A sum of squares for two coupled anharmonic coordinates

(a) A particle in two dimensions has H = −∇² + V with V = 2x⁴ + x²y + x²/2 − xy/2 + y²/4 (ħ²/2m = 1). E₀ is its lowest energy. Enclose E₀ between a sum of squares and a Gaussian.
(b) As in (a), with V = 4x⁴ + x²y + x²/2 − xy/2 + y²/4.
(c) As in (a), with V = 9x⁴ + x²y + x²/2 − xy/2 + y²/4.

Bounds are rounded outwards (lower ones down, upper ones up). Gaps and percentages come from the rounded numbers as printed.

(a) For any real vector field W, H = ΣAᵢ†Aᵢ + U with Aᵢ = ∂ᵢ + Wᵢ and U = V + div W − |W|². So E₀ ≥ min U.

W = (x/6, y/6) has div W = 1/3 and |W|² = x²/36 + y²/36, so
  U = 2x⁴ + x²y + 17x²/36 − xy/2 + 2y²/9 + 1/3
    = 2(x² + y/4 − 5/72)² + (3/4)(x − y/3)² + (1/72)(y + 5/2)² + 307/1296
and E₀ ≥ 307/1296 > 0.23.

W = (x/2, 0) has div W = 1/2 and |W|² = x²/4, so
  U = 2x⁴ + x²y + x²/4 − xy/2 + y²/4 + 1/2
    = 2(x² + y/4 − 3/32)² + (5/8)(x − 2y/5)² + (1/40)(y + 15/8)² + 101/256
and E₀ ≥ 101/256 > 0.39.

W = (23x/20 − 3y/20 + 3/40, 19x²/20 − 3x/20 + 9y/20 + 11/200) has div W = 8/5 and |W|² = 361x⁴/400 − 57x³/200 + 171x²y/200 + 2899x²/2000 − 12xy/25 + 9y²/40 + 39x/250 + 27y/1000 + 173/20000, so
  U = 439x⁴/400 + 57x³/200 + 29x²y/200 − 1899x²/2000 − xy/50 + y²/40 − 39x/250 − 27y/1000 + 31827/20000
    = (439/400)(x² + 57x/439 + 29y/439 − 992/2195)² + (2107/87800)(x − 487y/602 − 1194/2107)² + (31/6880)(y + 398/217)² + 9335/6944
and E₀ ≥ 9335/6944 > 1.34.

Upper bound. Let ψ² be Gaussian with covariance C = [[α, κ], [κ, β]] and mean (x₀, y₀), so that its kinetic energy is tr C⁻¹/4. Here ⟨V⟩ = 2x₀⁴ + 12x₀²α + 6α² + x₀²y₀ + 2x₀κ + y₀α + x₀²/2 + α/2 − x₀y₀/2 − κ/2 + y₀²/4 + β/4. With α = 1/4, β = 1, κ = 0, x₀ = 0 and y₀ = −1/2, E₀ ≤ (1 + 1/4) + (3/8 − 1/8 + 1/8 + 5/16) = 31/16 < 1.94.

So 1.34 ≤ E₀ ≤ 1.94, a gap of 33% of the zero-point energy. Numerically (uncertified) E₀ ≈ 1.844. On the same scale the lower bounds 0.23, 0.39 and 1.34 miss it by 88%, 79% and 27%, and the upper by 5.2%.

(b) W = (x/3, y/3) has div W = 2/3 and |W|² = x²/9 + y²/9, so
  U = 4x⁴ + x²y + 7x²/18 − xy/2 + 5y²/36 + 2/3
    = 4(x² + y/8 − 5/36)² + (3/2)(x − y/6)² + (5/144)(y + 2)² + 73/162
and E₀ ≥ 73/162 > 0.45.

W = (x, y/4) has div W = 5/4 and |W|² = x² + y²/16, so
  U = 4x⁴ + x²y − x²/2 − xy/2 + 3y²/16 + 5/4
    = 4(x² + y/8 − 3/16)² + (x − y/4)² + (1/16)(y + 3/2)² + 31/32
and E₀ ≥ 31/32 > 0.96.

W = (3x/2 − y/8 + 1/32, −x/8 + 3y/8 + 1/4) has div W = 15/8 and |W|² = 145x²/64 − 15xy/32 + 5y²/32 + x/32 + 23y/128 + 65/1024, so
  U = 4x⁴ + x²y − 113x²/64 − xy/32 + 3y²/32 − x/32 − 23y/128 + 1855/1024
    = 4(x² + y/8 − 57/256)² + (1/64)(x − y − 1)² + (1/64)(y + 3/8)² + 26139/16384
and E₀ ≥ 26139/16384 > 1.59.

Upper bound. Here ⟨V⟩ = 4x₀⁴ + 24x₀²α + 12α² + x₀²y₀ + 2x₀κ + y₀α + x₀²/2 + α/2 − x₀y₀/2 − κ/2 + y₀²/4 + β/4. With α = 1/5, β = 1, κ = 0, x₀ = 0 and y₀ = −2/5, E₀ ≤ (5/4 + 1/4) + (12/25 − 2/25 + 1/10 + 29/100) = 229/100 = 2.29.

So 1.59 ≤ E₀ ≤ 2.29, a gap of 32% of the zero-point energy. Numerically (uncertified) E₀ ≈ 2.221. On the same scale the lower bounds 0.45, 0.96 and 1.59 miss it by 80%, 57% and 28%, and the upper by 3.1%.

(c) W = (x/3, y/3) has div W = 2/3 and |W|² = x²/9 + y²/9, so
  U = 9x⁴ + x²y + 7x²/18 − xy/2 + 5y²/36 + 2/3
    = 9(x² + y/18 − 5/81)² + (3/2)(x − y/6)² + (5/72)(y + 4/9)² + 451/729
and E₀ ≥ 451/729 > 0.61.

W = (2x, y/4) has div W = 9/4 and |W|² = 4x² + y²/16, so
  U = 9x⁴ + x²y − 7x²/2 − xy/2 + 3y²/16 + 9/4
    = 9(x² + y/18 − 1/4)² + (x − y/4)² + (7/72)(y + 9/7)² + 171/112
and E₀ ≥ 171/112 > 1.52.

W = (2x − y/10 + 1/125, −x/10 + 2y/5 + 1/5) has div W = 12/5 and |W|² = 401x²/100 − 12xy/25 + 17y²/100 − x/125 + 99y/625 + 626/15625, so
  U = 9x⁴ + x²y − 351x²/100 − xy/50 + 2y²/25 + x/125 − 99y/625 + 36874/15625
    = 9(x² + y/18 − 44/225)² + (1/100)(x − y + 2/5)² + (19/450)(y + 254/475)² + 594369/296875
and E₀ ≥ 594369/296875 > 2.00.

Upper bound. Here ⟨V⟩ = 9x₀⁴ + 54x₀²α + 27α² + x₀²y₀ + 2x₀κ + y₀α + x₀²/2 + α/2 − x₀y₀/2 − κ/2 + y₀²/4 + β/4. With α = 1/6, β = 1, κ = 0, x₀ = 0 and y₀ = −1/3, E₀ ≤ (3/2 + 1/4) + (3/4 − 1/18 + 1/12 + 5/18) = 101/36 < 2.81.

So 2.00 ≤ E₀ ≤ 2.81, a gap of 29% of the zero-point energy. Numerically (uncertified) E₀ ≈ 2.751. On the same scale the lower bounds 0.61, 1.52 and 2.00 miss it by 78%, 45% and 27%, and the upper by 2.1%.